Rotating before bounding: the Majorana–Hubbard model on a graph of six sites and six bonds

The γᵢ are Hermitian, with γᵢγⱼ + γⱼγᵢ = 2δᵢⱼ, and act on 8 states, of both fermion parities. A string is a Hermitian product such as iγ₁γ₂, and squares to 1. Enclose the lowest eigenvalue E₀ of
  (a) H = −iγ₁γ₂ + 2iγ₂γ₃ − iγ₃γ₄ − iγ₃γ₅ + 2iγ₄γ₆ + 2iγ₅γ₆ − γ₃γ₄γ₅γ₆
  (b) H = −2iγ₁γ₂ + 3iγ₂γ₃ + iγ₃γ₄ + iγ₃γ₅ + iγ₄γ₆ + iγ₅γ₆ − γ₃γ₄γ₅γ₆

Bounds, including intermediate ones, are rounded outwards (lower ones down, upper ones up). Percentages come from the rounded numbers as printed.

(a) A sum Σ aP of mutually anticommuting strings squares to Σ a², so it is at least −√(Σ a²). Splitting the terms into such groups,
  2iγ₂γ₃ − iγ₃γ₄ − iγ₃γ₅ ≥ −√(4 + 1 + 1) = −√6
  2iγ₄γ₆ + 2iγ₅γ₆ ≥ −√(4 + 4) = −2√2
  −iγ₁γ₂ − γ₃γ₄γ₅γ₆ ≥ −2 (term by term)
and E₀ ≥ −2 − 2√2 − √6 ≥ −7.2780.

A unitary U = exp(iθG/2) keeps the spectrum but changes this bound, so G and θ can be chosen to improve it. A string P that anticommutes with G becomes U†PU = cP + i·sPG, where c = cos θ and s = sin θ. G = iγ₃γ₆ with c = 0.6, s = 0.8 sends
  2iγ₂γ₃ → (6i/5)γ₂γ₃ − (8i/5)γ₂γ₆, −iγ₃γ₄ → −(3i/5)γ₃γ₄ − (4i/5)γ₄γ₆, −iγ₃γ₅ → −(3i/5)γ₃γ₅ − (4i/5)γ₅γ₆, 2iγ₄γ₆ → (6i/5)γ₄γ₆ − (8i/5)γ₃γ₄, 2iγ₅γ₆ → (6i/5)γ₅γ₆ − (8i/5)γ₃γ₅
and gives H′ = −iγ₁γ₂ + (6i/5)γ₂γ₃ − (8i/5)γ₂γ₆ − (11i/5)γ₃γ₄ + (2i/5)γ₄γ₆ − (11i/5)γ₃γ₅ + (2i/5)γ₅γ₆ − γ₃γ₄γ₅γ₆.
G = γ₂γ₃γ₄γ₅ with c = 0.6, s = −0.8 sends
  −iγ₁γ₂ → −(3i/5)γ₁γ₂ − 0.8γ₁γ₃γ₄γ₅, −(8i/5)γ₂γ₆ → −(24i/25)γ₂γ₆ − 1.28γ₃γ₄γ₅γ₆, (2i/5)γ₄γ₆ → (6i/25)γ₄γ₆ + 0.32γ₂γ₃γ₅γ₆, (2i/5)γ₅γ₆ → (6i/25)γ₅γ₆ − 0.32γ₂γ₃γ₄γ₆, −γ₃γ₄γ₅γ₆ → −0.6γ₃γ₄γ₅γ₆ + (4i/5)γ₂γ₆
and gives H″ = −(3i/5)γ₁γ₂ − 0.8γ₁γ₃γ₄γ₅ + (6i/5)γ₂γ₃ − (4i/25)γ₂γ₆ − 1.88γ₃γ₄γ₅γ₆ − (11i/5)γ₃γ₄ + (6i/25)γ₄γ₆ + 0.32γ₂γ₃γ₅γ₆ − (11i/5)γ₃γ₅ + (6i/25)γ₅γ₆ − 0.32γ₂γ₃γ₄γ₆.

Grouping again,
  −(3i/5)γ₁γ₂ − 0.32γ₂γ₃γ₄γ₆ + 0.32γ₂γ₃γ₅γ₆ ≥ −0.752
  (6i/5)γ₂γ₃ − (11i/5)γ₃γ₄ − (11i/5)γ₃γ₅ ≥ −3.335
  −0.8γ₁γ₃γ₄γ₅ − 1.88γ₃γ₄γ₅γ₆ ≥ −2.044
  −(4i/25)γ₂γ₆ + (6i/25)γ₄γ₆ + (6i/25)γ₅γ₆ ≥ −0.376
so E₀ ≥ −6.507.

For an upper bound, use the original H and start from the state with iγ₁γ₂ = 1, iγ₃γ₅ = iγ₄γ₆ = −1. Apply U in turn for
  G = iγ₄γ₅, c₁ = 3/5, s₁ = 4/5
  G = iγ₁γ₃, c₂ = 21/29, s₂ = 20/29
  G = iγ₃γ₆, c₃ = 24/25, s₃ = −7/25
Only products of the fixed strings have nonzero means in the starting state, so ⟨iγ₁γ₂⟩ = ⟨γ₃γ₄γ₅γ₆⟩ = c₂ = 21/29, ⟨iγ₂γ₃⟩ = −s₂c₃ = −96/145, ⟨iγ₃γ₄⟩ = s₁c₂c₃ − c₁s₃ = 21/29, ⟨iγ₃γ₅⟩ = −c₁c₂c₃ − s₁s₃ = −28/145, ⟨iγ₄γ₆⟩ = −c₁c₃ − s₁c₂s₃ = −12/29, ⟨iγ₅γ₆⟩ = −s₁c₃ + c₁c₂s₃ = −129/145. This gives ⟨H⟩ = −21/29 + 2·(−96/145) − 21/29 + 28/145 + 2·(−12/29) + 2·(−129/145) − 21/29 = −857/145 ≤ −5.9103.

Hence −6.507 ≤ E₀ ≤ −5.9103, a gap of 10% of the trial energy's depth below the spectrum's mean (at 0). Numerically (uncertified) E₀ ≈ −5.9136, so the lower bound has over 99% of the slack.

(b) Grouping the terms,
  −2iγ₁γ₂ + 3iγ₂γ₃ ≥ −√(4 + 9) = −√13
  iγ₃γ₄ + iγ₃γ₅ ≥ −√(1 + 1) = −√2
  iγ₄γ₆ + iγ₅γ₆ ≥ −√(1 + 1) = −√2
  −γ₃γ₄γ₅γ₆ ≥ −1
and E₀ ≥ −1 − 2√2 − √13 ≥ −7.4340.

G = iγ₄γ₅ with c = 0.6, s = −0.8 sends
  iγ₃γ₄ → (3i/5)γ₃γ₄ + (4i/5)γ₃γ₅, iγ₃γ₅ → (3i/5)γ₃γ₅ − (4i/5)γ₃γ₄, iγ₄γ₆ → (3i/5)γ₄γ₆ + (4i/5)γ₅γ₆, iγ₅γ₆ → (3i/5)γ₅γ₆ − (4i/5)γ₄γ₆
and gives H′ = −2iγ₁γ₂ + 3iγ₂γ₃ − (i/5)γ₃γ₄ + (7i/5)γ₃γ₅ − (i/5)γ₄γ₆ + (7i/5)γ₅γ₆ − γ₃γ₄γ₅γ₆.
G = γ₂γ₄γ₅γ₆ with c = 0.96, s = 0.28 sends
  −2iγ₁γ₂ → −(48i/25)γ₁γ₂ + 0.56γ₁γ₄γ₅γ₆, 3iγ₂γ₃ → (72i/25)γ₂γ₃ + 0.84γ₃γ₄γ₅γ₆, −(i/5)γ₃γ₄ → −(24i/125)γ₃γ₄ + 0.056γ₂γ₃γ₅γ₆, (7i/5)γ₃γ₅ → (168i/125)γ₃γ₅ + 0.392γ₂γ₃γ₄γ₆, −γ₃γ₄γ₅γ₆ → −0.96γ₃γ₄γ₅γ₆ + (7i/25)γ₂γ₃
and gives H″ = −(48i/25)γ₁γ₂ + 0.56γ₁γ₄γ₅γ₆ + (79i/25)γ₂γ₃ − 0.12γ₃γ₄γ₅γ₆ − (24i/125)γ₃γ₄ + 0.056γ₂γ₃γ₅γ₆ + (168i/125)γ₃γ₅ + 0.392γ₂γ₃γ₄γ₆ − (i/5)γ₄γ₆ + (7i/5)γ₅γ₆.

Grouping again,
  −(48i/25)γ₁γ₂ + (79i/25)γ₂γ₃ ≥ −3.698
  −(24i/125)γ₃γ₄ − (i/5)γ₄γ₆ + 0.056γ₂γ₃γ₅γ₆ ≥ −0.283
  (168i/125)γ₃γ₅ + 0.392γ₂γ₃γ₄γ₆ + (7i/5)γ₅γ₆ ≥ −1.98
  0.56γ₁γ₄γ₅γ₆ − 0.12γ₃γ₄γ₅γ₆ ≥ −0.573
so E₀ ≥ −6.534.

For an upper bound, use the original H and start from the state with iγ₁γ₂ = 1, iγ₃γ₅ = iγ₄γ₆ = −1. Apply U for
  G = iγ₁γ₃, c₁ = 4/5, s₁ = 3/5
Then ⟨iγ₁γ₂⟩ = ⟨γ₃γ₄γ₅γ₆⟩ = c₁ = 4/5, ⟨iγ₂γ₃⟩ = −s₁ = −3/5, ⟨iγ₃γ₄⟩ = ⟨iγ₅γ₆⟩ = 0, ⟨iγ₃γ₅⟩ = −c₁ = −4/5, ⟨iγ₄γ₆⟩ = −1. This gives ⟨H⟩ = −2·(4/5) + 3·(−3/5) − 4/5 − 1 − 4/5 = −6.

Hence −6.534 ≤ E₀ ≤ −6, a gap of 8.9% of the trial energy's depth below the spectrum's mean (at 0). Numerically E₀ ≈ −6.0578, so the lower bound has 89% of the slack.